Relaxation rate of a birth–death process with inflow

A count n = 0, 1, 2, … rises by one at rate b(n) = 16 (inflow) and falls by one at rate d(n) = 0.02n(n − 1)(n − 2) + n²/(n² + 9) (three-body loss + sigmoidal predation). Bound the generator's gap Δ, with no cut-off on n.

Bounds are rounded outwards (lower ones down, upper ones up), and the constant B in Hardy's inequality is rounded up. Percentages come from the printed bounds.

For any observable f, the differences f(n+1) − f(n) decay under a tridiagonal matrix whose row n is −d(n), a(n) = b(n) + d(n+1), −b(n+1). Constants drop out, so its lowest level is Δ. A positive trial vector with successive ratios v(n) gives Chen's Barta-type bound Δ ≥ inf κ(n), κ = a(n) − d(n)/v(n−1) − b(n+1)v(n).
With v = 1, κ = (3n⁶ + 3n⁵ + 51n⁴ − 3n³ + 216n² + 630n + 450)/[50(n² + 9)(n² + 2n + 10)], and runs 0.1, 27/130, 0.312, 0.5, 0.815, 43/34, …. Its least value is at n = 0, so Δ ≥ 1/10.

From π(n+1)/π(n) = b(n)/d(n+1), the equilibrium π runs 1.7×10⁻¹⁰, 2.7×10⁻⁸, 1.4×10⁻⁶, 0.000036, 0.00052, 0.0043, 0.021, 0.068, 0.14, 0.21, 0.22, 0.17, 0.099, 0.045, 0.016, 0.0046, …, with median 10. Hardy's inequality gives Δ ≥ 1/(4B), where B is the largest product of a tail's probability and the resistance Σ1/(πb) between it and the median. From the unrounded π, the largest on each side are 0.238 × 0.734 for n ≤ 8 and 0.165 × 0.657 for n ≥ 12. So Δ ≥ 1/(4 × 0.175) ≥ 1.42.

To force κ ≥ x, take p(n) = b(n+1)v(n) from the pivots p(n) = a(n) − x − b(n)d(n)/p(n−1). Long values of b, d and a are shown to five digits, but used unrounded:
n | b | d | a | p at x = 4.5, rounded down | at 4.7, up
0 | 16 | 0 | 16.1 | 11.6 | 11.4
1 | 16 | 0.1 | 212/13 | 11.6 | 11.5
2 | 16 | 4/13 | 16.62 | 11.6 | 11.5
3 | 16 | 0.62 | 17.12 | 11.7 | 11.6
4 | 16 | 1.12 | 3049/170 | 11.9 | 11.7
5 | 16 | 329/170 | 19.2 | 12 | 11.9
6 | 16 | 3.2 | 6103/290 | 12.2 | 12.1
7 | 16 | 1463/290 | 23.597 | 12.4 | 12.3
8 | 16 | 7.5967 | 26.98 | 12.6 | 12.4
9 | 16 | 10.98 | 31.317 | 12.8 | 12.5
10 | 16 | 8348/545 | 955/26 | 13 | 12.5
11 | 16 | 539/26 | 3684/85 | 13.3 | 12.2
12 | 16 | 2324/85 | 51.269 | 13.8 | 10.8
13 | 16 | 35.269 | 60.636 | 15.2 | 3.69
14 | 16 | 44.636 | 9303/130 | 20 | −126
15 | 16 | 7223/130 | 84.166 | – | –
As p(14) ≥ b(15), continue with v = 1. Then κ(15 + j) − 4.5 ≥ (3j⁶ + 273j⁵ + 10176j⁴ + 198357j³ + 2120031j² + 11648160j + 25128000)/[50(j² + 32j + 265)(j² + 30j + 234)] ≥ 0, so Δ ≥ 4.5. The pivot −126 shows that a finite block has a level at or below 4.7, so Δ ≤ 4.7.

The same two tests, with x optimized:
pivots kept | tail v | Δ ≥ | Δ ≤ | width over the best upper bound | seconds
3 | 1 | 0.310 | 13.9 | 296% | 0.2
5 | 1 | 0.792 | 11.7 | 238% | 0.2
8 | 1 | 2.30 | 8.23 | 129% | 0.2
11 | 1 | 4.00 | 5.57 | 34% | 0.2
14 | 1 | 4.566 | 4.665 | 2.2% | 0.2
16 | 1 | 4.5901 | 4.5958 | 0.12% | 0.2
19 | 1 | 4.59126 | 4.59129 | <0.001% | 0.2

So 4.59126 ≤ Δ ≤ 4.59129, a width of under 0.001% of the upper bound. Hardy reaches 31% of that bound, and v = 1 reaches 2.2%. The test function n has ⟨b⟩/Var n ≈ 16.00/3.213, about 1.08 times that bound (uncertified).